12 repelling beads joined by 15 springs

Classical beads a to l move in three dimensions. Each of the springs ab, bc, bi, bk, cd, de, df, dg, fg, fk, gh, gl, hi, ij, ik has the energy r²/2, and each of the 66 pairs of beads adds 1/r², r being their distance. Springs can cross. Enclose the lowest energy E₀.

Bounds are rounded outwards (lower ones down, upper ones up), the best c down, and energies in other dimensions up. Gaps come from the printed bounds.

For any w > 0, 1/r² ≥ m(w) − wr²/2 with m = √(2w), and equality at w = 2/r⁴. Giving each pair a weight w leaves Σ m(w) plus a quadratic form in the positions, with the matrix Ω = L − L(w), where L is the springs' graph Laplacian and L(w) that of the weights. So Ω ⪰ 0 proves E₀ ≥ Σ m(w).

Equal weights. The degrees are 1, 4, 2, 4, 1, 3, 4, 2, 4, 1, 3, 1, and det(λ − L) = λ(λ − 2)(λ² − 6λ + 4)(λ² − 6λ + 6)(λ³ − 8λ² + 16λ − 6)(λ³ − 8λ² + 14λ − 6). Its lowest nonzero root, 0.48586, must cover the eigenvalue 12w of L(w), so w = 0.04048 (rounded down) and E₀ ≥ 18.77.

Paths. There are 15, 26, 17, 6, 2 pairs at graph distances D = 1, 2, 3, 4, 5. Try w = c/D⁴. By Cauchy–Schwarz a pair's r² is at most D times the sum of r² along a shortest path, so it loads each spring there by c/D³, shared equally among such paths. The loads, divided by c, are
fk: 1 + 4/8 + (14/3)/27 + (4/3)/64 + (2/3)/125 = 1.699
bc cd gh hi: 1 + 4/8 + (25/6)/27 + (7/3)/64 + (2/3)/125 = 1.6961
bi dg: 1 + 4/8 + (25/6)/27 + (4/3)/64 + (2/3)/125 = 1.6805
ab de gl ij: 1 + 3/8 + 4/27 + 2/64 + 1/125 = 1.5624
bk df fg ik: 1 + 3/8 + (4/3)/27 + (2/3)/64 + (1/3)/125 = 1.4375
Loads up to 1 keep Ω ⪰ 0, so c ≈ 0.5886. The unrounded c gives m ≈ 1.08497, 0.27124, 0.12055, 0.06781, 0.04340 and E₀ ≥ 25.86. Testing Ω directly allows c = 0.6829, for 27.86.

Free weights. E is convex in the Gram matrix of the beads, so its minimum in 11 dimensions is easy to find, and its unrounded distances give the best w, here rounded down.
pairs | D | r | w | m
ab de gl ij | 1 | 1.361 | 0.582 | 1.0789
bc cd gh hi | 1 | 1.450 | 0.452 | 0.9508
bi dg | 1 | 1.450 | 0.452 | 0.9508
bk df fg ik | 1 | 1.308 | 0.683 | 1.1688
fk | 1 | 1.416 | 0.497 | 0.9970
ac ce hj hl | 2 | 2.333 | 0.0675 | 0.3674
ai bj dl eg | 2 | 2.528 | 0.0489 | 0.3127
ak ef fl jk | 2 | 2.496 | 0.0515 | 0.3209
bd gi | 2 | 2.510 | 0.0504 | 0.3175
bf dk fi gk | 2 | 2.294 | 0.0721 | 0.3797
bh cg ci dh | 2 | 2.458 | 0.0547 | 0.3308
cf ck fh hk | 2 | 2.007 | 0.123 | 0.4960
ad be gj il | 3 | 3.670 | 0.011 | 0.1483
af ek fj kl | 3 | 3.576 | 0.0122 | 0.1562
ah cj cl eh | 3 | 3.735 | 0.0102 | 0.1428
aj el | 3 | 3.130 | 0.0208 | 0.2040
bg di | 3 | 2.898 | 0.0283 | 0.2379
ch | 3 | 2.718 | 0.0366 | 0.2706
ae jl | 4 | 4.630 | 0.00435 | 0.0933
ag bl dj ei | 4 | 4.244 | 0.00616 | 0.1110
al ej | 5 | 5.589 | 0.00205 | 0.0640
Ω has the diagonal 0.183, 1.559, 0.549, 1.559, 0.183, 0.619, 1.559, 0.549, 1.559, 0.183, 0.619, 0.183, and exact elimination finds only the positive pivots 0.183, 0.606, 0.268, 0.604, 0.04, 0.476, 0.301, 0.266, 0.06, 0.002, 0.0009. So E₀ ≥ 28.859. Weights of 14 digits (0.01 s) give 28.875413, and with the best of 150 descents in 3D,
28.875413 ≤ E₀ ≤ 28.875414.

Relative to the upper bound, the gap is 35% with equal weights, 10% with paths, 3.5% with the best c and under 0.0001% with free weights. The relaxed optimum spans 3 dimensions (numerically), with Σx² = 28.7, 15.6, 2.09 along its principal axes. The best energies found in 1D (53.4421) and in 2D (29.5182) obey the same bound.